A two-electron CdSe quantum dot in a magnetic field

Two electrons move in a continuous plane with ħω₀ = 1 meV of parabolic confinement and a perpendicular field of 1 T. CdSe is modelled by one band with m* = 0.13, dielectric constant 9.5 and |g*| = 0.7, taking 1 hartree = 27211.4 meV and μ_B = 0.057884 meV/T as exact. Is the ground state a singlet or a triplet?

Bounds on ε, on energies and on the fields at which levels change order are rounded outwards (lower ones down, upper ones up). Percentages come from the printed bounds.

In meV, ½ħω_c = 0.057884 × 1/0.13 = 0.445262, ħω = √(1² + 0.445262²) = 1.09465, and the effective hartree is 27211.4 × 0.13/9.5² = 39.1965. So the relative motion is p² + r²/4 + λ/r with λ = √(39.1965/1.09465) = 5.98392. If λ/r raises its lowest level of angular momentum m by ε, the energy is 1.09465(2 + m + ε) − 0.445262m, less 0.7 × 0.057884 × 1 = 0.040519 for the triplets of odd m. Only m ≥ 0 can win.

In the free state, Bazley gives ε ≥ min(λ/⟨r⟩, 2), and first order ε ≤ λ⟨r⟩/(2m + 1). The tangent 1/r ≥ 3/2a − r²/2a³ leaves an oscillator.
m | ⟨r⟩ | Bazley | a | tangent | first order
0 | √(π/2) | 2.000 | 2.4 | 3.7400 + 1(√0.1343 − 1), so 3.106 | 7.500
1 | (3/2)√(π/2) | 2.000 | 2.6 | 3.4523 + 2(√0.3191 − 1), so 2.582 | 3.750
2 | (15/8)√(π/2) | 2.000 | 2.9 | 3.0951 + 3(√0.5093 − 1), so 2.236 | 2.813

Now let f be that state times n powers of r. Rayleigh–Ritz gives upper bounds, and the inner projection λ/r ≥ λ|g⟩⟨g|r|g⟩⁻¹⟨g|, on the functions g = (free Hamiltonian − energy)f, gives lower ones.
m | at λ = 0 | simple bounds | n = 8
0 | 2.189 | [5.589, 10.400] | [6.32398, 6.32399]
1 | 2.798 | [5.624, 6.904] | [6.06428, 6.06429]
2 | 3.488 | [5.935, 6.568] | [6.21850, 6.21851]
The tangent at a = 3.2 puts m = 3 above 6.277 even with the Zeeman term, and rises by about 0.43 for each further m. So the ground state is the m = 1 triplet, with the m = 2 singlet 0.15421 to 0.15423 meV higher. Of the listed m, the simple bounds would leave m = 0, 1 and 2 open.

The first five m have these energies at other fields, where a higher m may lie lower.
B (T) | ħω | λ | m = 0 | m = 1 | m = 2 | m = 3 | m = 4
0 | √(1 + 0²) = 1.000 | 6.261 | [5.897, 5.898] | [6.097, 6.098] | [6.597, 6.598] | [7.265, 7.266] | [8.029, 8.030]
0.25 | √(1 + 0.11132²) = 1.0062 | 6.241 | [5.925, 5.926] | [6.006, 6.007] | [6.408, 6.409] | [6.959, 6.960] | [7.628, 7.629]
0.5 | √(1 + 0.22263²) = 1.0245 | 6.185 | [6.008, 6.009] | [5.972, 5.973] | [6.285, 6.286] | [6.729, 6.730] | [7.311, 7.312]
1.5 | √(1 + 0.66789²) = 1.2025 | 5.709 | [6.801, 6.802] | [6.328, 6.329] | [6.349, 6.350] | [6.448, 6.449] | [6.779, 6.780]
2 | √(1 + 0.8905²) = 1.339 | 5.410 | [7.392, 7.393] | [6.717, 6.718] | [6.624, 6.625] | [6.590, 6.591] | [6.837, 6.838]
3 | √(1 + 1.3358²) = 1.6686 | 4.847 | [8.777, 8.778] | [7.718, 7.719] | [7.441, 7.442] | [7.189, 7.190] | [7.321, 7.322]

These selected pairs of levels provably change order:
m | n | between (T) | width/upper end | time
0 and 1 | 2 | not resolved | – | –
0 and 1 | 3 | 0.361 and 0.430 | 16% | 0.30 s
0 and 1 | 4 | 0.42122 and 0.42222 | 0.24% | 0.23 s
0 and 1 | 6 | 0.42180 and 0.42181 | 0.0024% | 0.17 s
1 and 3 | 8 | 1.73192 and 1.73193 | 0.00058% | 0.24 s
1 and 2 | 8 | 1.58540 and 1.58542 | 0.0013% | 0.25 s